Free energy of the spin-½ Heisenberg antiferromagnet on the pyrochlore lattice with two types of bond at T = 3

The infinite pyrochlore lattice has sites A, B, C and D in each cell (x,y,z). With a bare letter meaning cell 0, the bonds of type 1 are the translates of A–C, A–C(0,−1,0), A–D, A–D(0,0,−1), B–C, B–C(1,−1,0), B–D and B–D(1,0,−1); those of type 2 are the translates of A–B, A–B(−1,0,0), C–D and C–D(0,1,−1). Each site has Pauli matrices σ = (X, Y, Z), and H is the sum of σᵢ·σⱼ over bonds of type 1 and (1/2) σᵢ·σⱼ over bonds of type 2. Bound f = −T ln tr e^(−H/T) per site.

Bounds are rounded outwards (lower ones down, upper ones up). Gaps and their scale Δ come from the printed numbers, and Δ is rounded up.

Cover the lattice with copies of a tile of N sites. The product of their Gibbs states gives Nf ≤ −T ln tr e^(−H_tile/T) + ⟨cut bonds⟩ (Gibbs–Bogoliubov). For a lower bound, put bonds related by H's symmetries in one class, and divide each coupling in the tile by the share of its class that the tiles keep. H is then the mean of that tiling's symmetric images, and as f is concave in H, Nf is at least the scaled tile's free energy.

The tile 1 = A, 2 = B, 3 = C, 4 = D has these levels.
total spin 0: −7, −3
total spin 1: −3, −1 (×2)
total spin 2: 5
The trace is e^(7/3) + 4e^(1) + 6e^(1/3) + 5e^(−5/3) ≈ 30.503, and the cut bonds average zero, so f ≤ −2.5633. Scaling 1–2, 1–3, 2–3, 1–4, 2–4, 3–4 by 2 makes the trace e^(14/3) + 4e^(2) + 6e^(2/3) + 5e^(−10/3) ≈ 147.764, so f ≥ −3.7468.

These are the bounds from the tiles found to keep the most squared coupling, with times that leave out that search.
N | bonds kept | f ≥ | f ≤ | time
4 | 6 of 12 | −3.7468 | −2.5633 | 0.02 s
8 | 13 of 24 | −3.5371 | −2.6197 | 0.05 s
12 | 21 of 36 | −3.4949 | −2.6344 | 3 s

Now order the sites by z, then y, then x, then letter. Give each a shield, a few earlier sites, and let h be its bonds to earlier sites. By strong subadditivity, f is at least the mean over sites of ⟨h⟩ − T[S(site and shield) − S(shield)]. Each term alone is at least −T ln λmax(R), where R is e^(−h/T) traced over the site.
A has the earlier neighbours B(−1,0,0), C(0,−1,0), D(0,0,−1), and R has eigenvalues 2.094 (×2), 2.723 (×2), 3.641 (×4). Its shield then grows by D(0,1,−1), C(1,−1,0), D(1,0,−1).
B has the earlier neighbours A, C(1,−1,0), D(1,0,−1), and R has eigenvalues 2.094 (×2), 2.723 (×2), 3.641 (×4). Its shield then grows by D(0,1,−1), D(1,1,−1), C(2,−1,0).
C has the earlier neighbours B, A, D(0,1,−1), and R has eigenvalues 2.094 (×2), 2.723 (×2), 3.641 (×4). Its shield then grows by D(0,2,−1), D(−1,2,−1), D(1,1,−1).
D has the earlier neighbours C, B, A, and R has eigenvalues 2.094 (×2), 2.723 (×2), 3.641 (×4). Its shield then grows by D(1,−1,0), D(0,−1,0), D(−1,0,0).
So −(3/4) ln(3.641 × 3.641 × 3.641 × 3.641) gives f ≥ −3.88. The Markov entropy decomposition instead minimizes that mean over density matrices that agree wherever their images under H's symmetries overlap, with shields grown to k sites. Its gap to the best tiling's f ≤ −2.6344 is given relative to Δ = 0.968, the most that the best lower bound lets f lie below −T ln 2.
k | unknown averages | f ≥ | gap/Δ | time
3 | 9 | −3.0501 | 43% | 0.3 s
4 | 58 | −3.0475 | 43% | 1 s
5 | 253 | −3.0473 | 43% | 4 s
6 | 1164 | −3.0472 | 43% | 31 s

These are some uncertified averages in the density matrices that attain those bounds, with a dash where none of them holds the sites.
average | k = 3 | k = 4 | k = 6
⟨XX⟩ on A, C | −0.315 | −0.305 | −0.303
⟨XX⟩ on A, B | 0.053 | 0.033 | 0.030
⟨ZZ⟩ on A, D(0,1,−1) | −0.083 | −0.018 | −0.009
⟨ZZ⟩ on B(−1,0,0), D(0,1,−1) | – | −0.007 | −0.004
⟨ZZ⟩ on C(0,−1,0), D(0,1,−1) | – | 0.016 | 0.006
⟨ZZ⟩ on D(0,0,−1), D(0,1,−1) | – | 0.010 | 0.005
⟨ZZ⟩ on B, D(0,2,−1) | – | −0.024 | −0.011
⟨ZZ⟩ on A, D(0,2,−1) | – | −0.024 | −0.009

For comparison, the high-temperature series −T ln 2 − (27/8)T⁻¹ + (7/8)T⁻² + (565/64)T⁻³ is no bound. It is set beside the bounds on f here.
T | k = 5 ≥ | tiles ≤ | series
12 | −8.592 | −8.477 | −8.588
6 | −4.686 | −4.465 | −4.656
3 | −3.048 | −2.634 | −2.780
3/2 | −2.688 | −1.953 | −0.285
3/4 | −2.851 | −1.818 | 17.462